A one-dimensional atom ABC with contact forces

The real line holds one particle A of mass 1 and charge −1, one particle B of mass 2 and charge −1 and a fixed centre C of charge 4. H = Σpᵢ²/2mᵢ + Σgᵢⱼδ(xᵢ − xⱼ) over three pairs (ħ = 1), with the charges' products g(AB) = 1, g(AC) = −4 and g(BC) = −4. Is ABC stable, and where is the bottom E of its spectrum?

Decimal bounds, including those on the margin of stability, are rounded outwards (lower ones down, upper ones up). Percentages come from the printed bounds.

A pair of reduced mass μ has the cusp exp(−κ|x|), with κ = −μg: κ(AB) = −1 × 2/3 = −2/3, κ(AC) = 4 × 1 = 4 and κ(BC) = 4 × 2 = 8. So AC is bound at −½ × 4 × 4 = −8 and BC is bound at −½ × 8 × 4 = −16.

Share each particle's kinetic energy equally among its attractive pairs (one for A, one for B), which then have reduced masses μ(AC) = 1 and μ(BC) = 2. Dropping the AB repulsion leaves E ≥ −Σμg²/2 = −24.

Barta: E is at least the least Hψ/ψ of any positive ψ. The product ψ of the three cusps cancels every δ, and decays in each gap at the rate a = Σκ of the pairs spanning it. With vᵢ = −∂ᵢ ln ψ/mᵢ, the three orderings up to reflection have
ordering | a | v | Hψ/ψ = −Σ½mv² | probability
ABC | 10/3, 12 | −10/3, −13/3, 0 | −50/9 − 169/9 = −73/3 | 11/34
ACB | 10/3, 22/3 | −10/3, 0, 11/3 | −50/9 − 121/9 = −19 | 9/17
BAC | 22/3, 12 | −11/3, −14/3, 0 | −121/9 − 98/9 = −73/3 | 5/34
The least value, in ABC and BAC, proves E ≥ −73/3 ≥ −24.3334. The probabilities go as 1/Πa, and averaging gives E ≤ −1097/51 ≤ −21.5098.

The v need not be a gradient. Squaring ∂ᵢ + mᵢvᵢ proves E ≥ −max Σ½mv² whenever the separation speeds of two neighbours, before and after their exchange, add up to at least −2g: −2 for AB, 8 for AC and 8 for BC. The centre C keeps v = 0. The optimum rounds to this, with v reversed and negated in mirror images.
ordering | v | Σ½mv²
ABC | −3.11, −4.09, 0 | 21.56415
ACB | −3.55, 0, 3.91 | 21.58935
BAC | −3.43, −4.45, 0 | 21.66615
In ACB, for instance, AC has 3.55 + 4.45 = 8 with CAB and CB has 3.91 + 4.09 = 8 with ABC. Hence E ≥ −21.66615.

For an upper bound, let the rate in a gap depend freely on the two groups that it separates: a = 3.4 for A–BC, 7.5 for B–AC and 11.8 for C–AB.
ordering | probability | v | Σ½mv² | contacts Σga
ABC | 0.3304 | −3.4, −4.2, 0 | 23.42 | 3.4 − 47.2 = −43.8
ACB | 0.5198 | −3.4, 0, 3.75 | 19.84 | −13.6 − 30 = −43.6
BAC | 0.1498 | −3.75, −4.3, 0 | 23.31 | 7.5 − 47.2 = −39.7
The unrounded entries give E ≤ −21.5384, and sums of 3, 8 and 24 such functions give −21.5479, −21.5581 and −21.5610 (0.59 s).

Against E ≤ −21.5610, relative gaps are 11% for shared kinetic energy, 13% for Barta and 0.15% for the unrounded v, whose bound is −21.5927 (8 ms). Dropping the AB repulsion lowers that to −24.000. Uncertified, the optimum's multipliers (and the trial state) give probability 0.498 (0.510) to ACB, 0.345 (0.338) to ABC and 0.157 (0.152) to BAC, while ⟨δ⟩ is 2.15 (2.21) for AB, 3.54 (3.54) for AC and 7.79 (7.79) for BC.

Thresholds are −16 for A + BC, −8 for B + AC and 0 for C + AB. So ABC is stable, by at least 5.5610 and at most 5.5927, against A + BC.